Stretching zero-point energy of 2-methylimidazole

Consider the 6 bonds to hydrogen of 2-methylimidazole (SMILES Cc1ncc[nH]1), leaving out all other motion: 1 and 2 are C–H (1.104 Å, a = 1.95 Å⁻¹); 3 is C–H (1.097 Å, a = 1.91 Å⁻¹); 4 is N–H (1.013 Å, a = 2.13 Å⁻¹); 5 is C–H (1.087 Å, a = 1.9 Å⁻¹); 6 is C–H (1.090 Å, a = 1.9 Å⁻¹). With Δrᵢ a bond's extension and aᵢ its Morse parameter, let xᵢ = aᵢΔrᵢ ∈ ℝ, pᵢ = −i∂/∂xᵢ and yᵢ = 1 − exp(−xᵢ). Wilson's kinetic matrix and B3LYP/def2-SVP force constants, rounded and without couplings under 0.4%, give symmetric matrices g and f. In cm⁻¹, H = p·gp + y·fy, with

p·gp = 68.9(p₁² + p₂²) + 66.1p₃² + 81.3p₄² + 65.5(p₅² + p₆²) − 3.2p₁p₂ − 3.3(p₁p₃ + p₂p₃),
y·fy = 34400(y₁² + y₂²) + 37700y₃² + 41000y₄² + 40800y₅² + 40100y₆² + 520y₁y₂.

Bound its lowest eigenvalue E. All claims are about this model, not about experiment.

Bounds, including any figure marked "at least", are rounded outwards (lower ones down, upper ones up); within lower bounds, ε and d·η/2 are rounded up, and the bonds' energies down. The percentages below come from the printed numbers.

Uncoupled, each bond would be a Morse oscillator with energy √(gᵢᵢfᵢᵢ) − gᵢᵢ/4, in all 2·1522.3074 + 1562.0725 + 1805.4077 + 1618.3727 + 1604.2884 = 9634.7561. Since |2gᵢⱼpᵢpⱼ| ≤ ε(gᵢᵢpᵢ² + gⱼⱼpⱼ²) for ε = |gᵢⱼ|/√(gᵢᵢgⱼⱼ), and likewise for f, paying for the cross terms leaves the shares (0.951, 0.951, 0.95, 1, 1, 1) of the gᵢᵢ and (0.992, 0.992, 1, 1, 1, 1) of the fᵢᵢ. So E ≥ 2·1478.94 + 1522.92 + 1805.4 + 1618.37 + 1604.28 = 9508.85, and with one quantum in bond 1 the next level is at least 12368.44.

Completing a square with any vector field F(x) gives p·gp ≥ div F − F·g⁻¹F. Take F = N(y − η) for a matrix N with diagonal d, so that div F = Σdᵢ(1 − yᵢ), and put η = f⁻¹d/2. What remains is a quadratic form, and

E ≥ tr N − d·η/2 whenever f − Nᵀg⁻¹N ⪰ 0.

For N = diag(1507.8, 1507.8, 1539.9, 1825.7, 1634.7, 1620.6) that matrix has the pivots 1360, 1160, 6.47, 1.47, 2.38, 3.14, and E ≥ 9636.5 − 101.60. The choice N = √(gf) makes the matrix vanish. Its trace is half the sum of the harmonic frequencies 3030.7, 3102.8, 3180.1, 3241.3, 3269.5, 3651.5, which before their rounding is at least 9737.9661. It has d = (1539.23, 1539.23, 1578.36, 1825.73, 1634.75, 1620.66) and η = (0.0222, 0.0222, 0.0209, 0.0223, 0.0200, 0.0202), whose unrounded values give d·η/2 ≤ 103.7733.

From above, take the product of exp(−bᵢ(1 − mᵢ)xᵢ + bᵢyᵢ), with b = (22.34, 22.34, 23.88, 22.46, 24.96, 24.74) and means ⟨y⟩ = m = (0.0222, 0.0222, 0.0209, 0.0223, 0.02, 0.0202). Its energy is 4765.393 (kinetic) + 4765.919 (variances) + 103.703 (m·fm). Ritz's method multiplies it by polynomials in y. Each distance below is to the best opposite bound, 9634.199159 or 9634.199160, relative to the anharmonic correction 103.7733.

method | bound | distance | time
N diagonal | ≥ 9534.90 | 96% | 30 ms
N on bonds that meet (12 entries) | ≥ 9634.1928 | 0.0061% | 20 ms
N full (36 entries) | ≥ 9634.1928 | 0.0061% | 10 ms
degree 0 (1 function) | ≤ 9635.02 | 0.79% | 30 ms
degree 2 (28 functions) | ≤ 9634.212 | 0.012% | 40 ms
degree 4 (210 functions) | ≤ 9634.199179 | 1.9×10⁻⁵% | 60 ms
degree 6 (924 functions) | ≤ 9634.199160 | 9.6×10⁻⁷% | 50 ms

Temple's inequality, with the variance 0.001209 at degree 6 and the next level's bound 12368.44, gives E ≥ 9634.199159. That beats the full N. So 9634.199159 ≤ E ≤ 9634.199160 for 2-methylimidazole, and the uncoupled value is too high by at least 0.55.

Forcing some entries of N to zero, and maximizing its trace again, shows what the 5 kinds of pair with the largest |NᵢⱼNⱼᵢ| are worth; the loss is the fall in the lower bound. Couplings are relative to the geometric mean of the diagonal, and the correlation of the y's is the Ritz state's.

pairs | bonds | in g | in f | correlation | loss
(1,3) (2,3) | C–H, C–H | −0.024 | 0 | −0.012 | 53
(1,2) | C–H, C–H | −0.023 | 0.008 | −0.015 | 24
(1,4) (2,4) | C–H, N–H | 0 | 0 | 0.000 | <0.3
(1,5) (2,5) | C–H, C–H | 0 | 0 | 0.000 | <0.3
(1,6) (2,6) | C–H, C–H | 0 | 0 | 0.000 | <0.3

For other masses, recalculate the full N, and the Ritz value at degree 6 with b and m adapted to the new g. A deuteron on bond 1 makes g₁₁ = 37.12 and 9232.2778 ≤ E ≤ 9232.2851. A deuteron on bond 3 makes g₃₃ = 35.61 and 9221.6094 ≤ E ≤ 9221.6169. A deuteron on bond 4 makes g₄₄ = 43.39 and 9151.7255 ≤ E ≤ 9151.7318. A deuteron on bond 5 makes g₅₅ = 35.33 and 9207.5976 ≤ E ≤ 9207.6039. A deuteron on bond 6 makes g₆₆ = 35.33 and 9211.3379 ≤ E ≤ 9211.3442. In this model deuterium therefore prefers bond 4 (N–H), by at least 55 cm⁻¹.

Gaps and ratios use the printed bounds unless stated. Intermediate decimals and uncertified values are each rounded from full precision. The final lower bound is from Temple's inequality.